Gap of a valence-bond solid of spin 3

An infinite chain of sites A of spin 3 has H = Σhᵢ, with h = 5P(4) + 3P(5) + P(6) on each bond, where P(J) projects two neighbours on total spin J. Bound the bulk gap Δ.

All bounds are rounded outwards (lower ones down, upper ones up). The percentage width comes from the printed bounds, as does the percentage after “at least”, which is rounded down.

The ground state Ω has n = 3 spin-½ singlets on AA, which caps J at 3, and is unique by the AKLT argument. With x = Sᵢ·Sᵢ₊₁:
AA: J = 0, 1, 2, 3, 4, 5, 6 has x = −12, −11, −9, −6, −2, 3, 9, so h = (x + 12)(x + 11)(x + 9)(x + 6)(119x² − 1505x + 3939)/3742200

Upper bounds. The single mode ΣuᵢSᵢᶻΩ is orthogonal to Ω. Sᵢᶻ raises a bond's total spin J by at most 1, so the bond costs K|uᵢ − uᵢ₊₁|², with K the product of the top J's probability, the mean squared matrix element and the first penalty. Correlations are ⟨SᵢᶻSⱼᶻ⟩ = (Sᵢ+1)(Sⱼ+1)/3 times −n/(n+2) for each bond between.
bond | J: probability | squared element | K | −n/(n+2)
AA | 0: 1/7, 1: 12/35, 2: 12/35, 3: 6/35 | 3 → 4: 11/7 | 66/49 | −3/5
For uᵢ = (−1)ⁱ a cell has energy 264/49 and squared norm 20, so Δ ≤ 66/245. Optimizing a plane wave that alters Ω's matrix-product tensors on 1, 2, 3 sites (12, 76, 460 parameters, 3 s) gives Δ ≤ 66/245, 0.158, 0.135 at a phase per cell of π. On 2 sites, waves with Sᶻ = 0, 1, 2 give 0.158, 0.158, 0.345.

On three sites the penalized spins of the two bonds overlap by 6j symbols. The lowest sectors of h₁ + h₂ with several states in which both bonds can be penalized:
sites | total spin | bond spins | overlaps | least nonzero level
AAA | 1 | 4 × 4 | [[3/14]] | 55/14
AAA | 2 | 4,5 × 4,5 | [[1/2,1/7], [1/7,1/42]] | (196E² − 1064E + 1375)(196E² − 2072E + 4455) = 0, E = (38 − √69)/14
AAA | 3 | 4,5,6 × 4,5,6 | [[97/154,17√11/154,3√13/154], [17√11/154,3/28,√143/924], [3√13/154,√143/924,1/924]] | 0.7181
AAA | 4 | 4,5,6 × 4,5,6 | [[9/22,13√429/462,√195/66], [13√429/462,23/84,√55/132], [√195/66,√55/132,1/132]] | (12936E³ − 79240E² + 80236E − 7865)(12936E³ − 153608E² + 420996E − 275275) = 0, E = 0.1097
AAA | 5 | 4,5,6 × 4,5,6 | [[−23/154,2√11/11,3√10/22], [2√11/11,1/2,√110/66], [3√10/22,√110/66,1/33]] | (924E² − 7592E + 8489)(924E³ − 9040E² + 20049E − 10010) = 0, E = 0.7102
AAA | 6 | 4,5,6 × 4,5,6 | [[−13/22,1/√22,3√6/11], [1/√22,2/3,2√33/33], [3√6/11,2√33/33,1/11]] | (22E² − 179E + 322)(22E² − 217E + 282) = 0, E = 1.540
AAA | 7 | 4,5,6 × 4,5,6 | [[3/11,−2√11/11,2√17/11], [−2√11/11,1/2,√187/22], [2√17/11,√187/22,5/22]] | (11E − 65)(11E² − 133E + 358) = 0, E = 4.045
AAA | 8 | 5,6 × 5,6 | [[−1/2,√3/2], [√3/2,1/2]] | 3
Over all sectors, listed or not, the nonzero levels are at least 0.1096 on AAA. As H² ≥ Σ(hᵢ + hᵢ₊₁)² − Σhᵢ², and h² is at most its largest weight times h, H² ≥ γH holds with γ = 0.1096 + 0.1096 − 5, which is not positive.

Lower bounds. Let εₘ be the least nonzero level of m consecutive terms with open ends. Terms more than 1 apart commute, so their products are ≥ 0, and ‖h‖ ≤ 5. Squaring the block and adding its translates, as Knabe did, then gives Δ ≥ (mεₘ − 5)/(m − 1), which no length below makes positive. More flexibly, a semidefinite program makes Σᵢⱼhᵢhⱼ/(m − |i − j|) − γΣhᵢ/m + Y⊗1 − 1⊗Y ≥ 0 on the block, where Y acts on the excited states of m − 1 terms, within each total spin. Over all translates Y cancels and only distant products are missing, so H² ≥ γH and Δ ≥ γ.
m | largest matrix | εₘ ≥ | its total spin | unknowns in Y | γ | seconds
2 | 7 | 0.1096 | 4 | 3 | fails (≈ −3.5) | 0.04
3 | 33 | 0.1076 | 1 | 90 | fails (≈ −0.58) | 0.3
4 | 189 | 0.1255 | 4 | 2893 | 0.0126 | 12

What mattered at m = 4. Each version of that inequality is limited by a worst block state (uncertified), whose products at distance 0, 1, … add up to about the best γ, in units of its energy. With Y = 0 it has 16, 34, 34, 16% of its energy on successive terms, whereas Y forces equal shares.
version | % of its energy in the leading parts of h | products by distance | γ
Y = 0 | P(4): 81, P(5): 17, P(6): 2 | 4.584, −6.023, 0.466, 0.034 | none
no products beyond distance 1 | P(4): 59, P(5): 39, P(6): 2 | 4.138, −5.522 | none
full | P(4): 66, P(5): 32, P(6): 2 | 4.2894, −5.0843, 0.7724, 0.0353 | 0.0126

So 0.0126 ≤ Δ ≤ 0.135, a width of 91% of the upper bound. The bound from the best explicit u above is too high by at least 99%.